Freezing one spin at a time: a lower bound for a six-site cluster with eight bonds in the Hubbard model

The six sites have one orbital each, and the eight bonds are 1–2–3–4, 1–3, 1–4, 1–5, 1–6 and 2–4. The Hamiltonian is H = −t Σ hᵢⱼ + U Σ nᵢ↑nᵢ↓, where hᵢⱼ = Σσ (c†ᵢσ cⱼσ + h.c.) hops along a bond. Here t = 1 and U = 1, so energies are in units of t.

We bound E₀, the lowest energy of this finite lattice model with four electrons, from below using only 6×6 matrices.

Bounds are rounded outwards (lower ones down, upper ones up), unless marked “about”. Gaps and percentages come from the printed numbers.

The one-electron levels are −3.177, −0.678, 0, 1 (twice) and 1.856, so four free electrons close a shell below a gap of 0.678. Minimizing the one-body part and the interaction separately gives about −7.71. From above, the best determinant found gives −7.0306 and a numerical eigenvector of spin 0 over 225 determinants gives E₀ ≤ −7.1375, a correlation energy of 0.1069.

Every multiplet has a state with two electrons of each spin. Write H = H↑ + H↓, where H↑ has the up spins' one-body terms and half of the interaction. The down electrons don't move in H↑ (a Falicov–Kimball model), so its minimum is found by freezing them on two sites, raising those by 0.5, and filling the lowest two levels. H↓ has the same minimum. There are 15 patterns, in 5 symmetry classes, and all were bounded in interval arithmetic in <0.01 s. A bond is cut if just one of its ends holds a frozen electron.

frozen on | equivalent patterns | bonds cut | moving electrons there | energy ≥
{2, 5} | 6 | 4 | 0.39 | −3.6067
{2, 3} | 3 | 4 | 0.51 | −3.5799
{5, 6} | 1 | 2 | 0.58 | −3.5407
{1, 5} | 2 | 4 | 0.54 | −3.5290
{1, 2} | 3 | 6 | 0.62 | −3.5189

With {2, 5} frozen, the filled levels are −3.066 and −0.541, and the next is 0.284. Before rounding, the filled levels add up to the table's first energy, so E₀ ≥ 2×(−3.6067) = −7.2134. That closes 87% of the distance from −7.71 to the upper bound and leaves 71% of the correlation energy.

Nothing yet makes the frozen and the moving electrons share one density, as the two spins do at Sᶻ = 0 in any multiplet. Adding Σ wᵢ(nᵢ↑ − nᵢ↓) to H↑ and subtracting it from H↓ leaves H unchanged, and keeps the halves mirror images. A moving electron now pays wᵢ and a frozen one −wᵢ. The table gives mean densities per spin and site for the pattern above, each rounded on its own, and tuned values of w, with w₁ = 0.

equivalent sites | frozen | moving | trial state | w
1 | 0 | 0.45 | 0.41 | 0
2, 3, 4 | 1/3 | 0.29 | 0.29 | −0.07
5, 6 | 1/2 | 0.34 | 0.35 | −0.08

lowest patterns now | bonds cut | filled levels' sum ≥ | Σw over the pattern | energy ≥
{2, 5} | 4 | −3.7222 | −0.15 | −3.5722
{1, 2} | 6 | −3.6400 | −0.07 | −3.5700
{1, 5} | 4 | −3.6498 | −0.08 | −3.5698
{2, 3} | 4 | −3.6961 | −0.14 | −3.5561
{5, 6} | 2 | −3.6515 | −0.16 | −3.4915

So E₀ ≥ 2×(−3.5722) = −7.1444, and the gap shrinks by 91%, to 6.5% of the correlation energy. For other U and electron numbers N the same steps give:

U | N | a lowest pattern at w = 0 | bonds cut | E₀ ≥ | with tuned w | E₀ ≤ (determinant)
−4 | 4 | {1, 5} | 4 | −12.250 | −12.151 | −11.504
0.5 | 4 | {2, 5} | 4 | −7.432 | −7.406 | −7.370
2 | 4 | {2, 5} | 4 | −6.894 | −6.747 | −6.500
4 | 4 | {2, 5} | 4 | −6.486 | −6.234 | −5.757
8 | 4 | {2, 5} | 4 | −6.036 | −5.672 | −4.550
16 | 4 | {2, 5} | 4 | −5.631 | −5.233 | −3.615
1 | 2 | {5} | 1 | −6.330 | −6.155 | −6.128
1 | 6 | {2, 3, 4} | 3 | −6.839 | −5.949 | −5.883
1 | 8 | {1, 2, 3, 5} | 4 | −3.549 | −3.325 | −3.288
1 | 10 | {1, 2, 3, 5, 6} | 3 | 0.314 | 0.614 | 0.642